Two-sided bounds on the π ionization energies of 1,3-azaborine

1,3-Azaborine, C₄H₆BN, is the planar ring NH–CH–BH–CH–CH–CH, numbered 1 to 6 in that order. The ring atoms lie on a circle in the yz plane, with z pointing from its centre to N1 and numbers increasing from +z towards +y, and outside bonds are radial. It has N1–C2 = 1.35, C2–B3 = 1.51, B3–C4 = 1.52, C4–C5 = 1.40, C5–C6 = 1.40, C6–N1 = 1.35, N–H = 1.01, C–H = 1.09 and B–H = 1.19 Å. Ĥ is the Coulomb Hamiltonian of 6 π electrons (36 more are frozen) in 6 orbitals: π₁² π₂² π₃² of Hartree–Fock (RHF) in cc-pVDZ, and the 3 virtual π combinations closest to the STO-3G space. Its rounded integrals define a finite-basis problem, not the continuum one. Energies are in eV, with totals counted from E(RHF) = −234.091 Eh. The Fock levels are π₁ −15.61 (58% on N1), π₂ −10.23 (45% on C5), π₃ −7.45 (30% on C2), π₄ 5.07 (28% each on C2 and C4), π₅ 7.33 (34% on C5) and π₆ 12.61 (37% on B3). Percentages are uncertified weights of orbitals on atoms and, below, of vectors in excitations i → a of the RHF determinant (only the largest are listed).

ψ is the lowest of 175 ¹A′ states (in Cs). Bound the vertical ionization energies I₁ ≤ I₂ ≤ …, counted within each symmetry, to ²A″ states of C₄H₆BN⁺ in the same orbitals, with trial spaces of up to n + 1 holes and n particles (1h, 2h1p, …) and sharp floors under higher levels. Bounds are rounded outwards. Widths are taken from the printed bounds; other table entries, intermediate steps and diagnostics use unrounded values.

As exceptions, the intervals for I + ε and comparisons between bounds come from the printed numbers. In the tables, the Ritz value θ₁ is an upper bound, and so is rounded up.

A converged Temple bound fixes ψ's energy at −1.5798. Counted from there, Ritz values θ_j are upper bounds on I_j. Let W be the Gram matrix of their residuals, with W₁₁ = σ₁². Let β_m be level m + 1, rounded down after an untimed diagonalization and proved by a Cholesky factorization, so that I_(m+1) ≥ β_m. If θ_m < β_m, the eigenvalues of the m×m matrix θ_j δ_jk − W_jk/√((β_m − θ_j)(β_m − θ_k)) are lower bounds on I₁ to I_m (Lehmann; Temple for m = 1).

²A″ has 210 states, beginning with 91% π₃ hole, 83% π₂ hole, 40% π₃² → π₄ and 34% π₃² → π₄, and β₁ = 9.71, β₂ = 12.48 and β₃ = 14.34. The bare π₃ hole has θ = 7.450 + 1.580, and 26% of its variance is from 2h1p terms; its largest part is 12% π₁² π₃ → π₄². At 3h2p, θ₁ = 7.583, θ₂ = 9.809, W₁₁ = 2.250, W₂₂ = 2.993 and |W₁₂| = 0.1179. Temple gives I₁ ≥ 7.583 − 2.250/(9.71 − 7.583) ≈ 6.52. For m = 2 the diagonal is 7.583 − 2.250/4.897 = 7.12 and 9.809 − 2.993/2.671 = 8.69, and the coupling 0.1179/√(4.897×2.671) = 0.0326, so I₁ ≥ 7.12 and I₂ ≥ 8.68.
space | size | ms | θ₁ | σ₁ | I₁ ≥ (m = 1) | I₁ ≥ (m = 2) | I₁ ≥ (m = 3) | I₂ without β₁
1h | 3 | 0.3 | 9.04 | 5.32 | −32.66 | −37.40 | – | [0.81, 11.82]
2h1p | 30 | 0.3 | 8.49 | 4.66 | −9.20 | −1.95 | −18.52 | [4.59, 10.78]
3h2p | 105 | 0.6 | 7.59 | 1.50 | 6.52 | 7.12 | 7.23 | [8.68, 9.81]
4h3p | 180 | 1 | 7.54 | 0.837 | 7.21 | 7.39 | 7.42 | [9.55, 9.74]
5h4p | 207 | 1 | 7.5182 | 0.115 | 7.5121 | 7.5154 | 7.5162 | [9.7147, 9.7148]
At 5h4p, m = 3 is 3.0 times as tight as Temple.

The best bounds, including those from β, compare with Koopmans' theorem (ε is the Fock level, as rounded) as follows, for the distinct tabulated levels enclosed to within 2 eV:
state | largest part | I | width/I | Koopmans' −ε | I + ε
1 ²A″ | 91% π₃ hole | [7.5162, 7.5182] | 0.027% | 7.45 | [0.0662, 0.0682]
2 ²A″ | 83% π₂ hole | [9.7147, 9.7148] | 0.0010% | 10.23 | [−0.5153, −0.5152]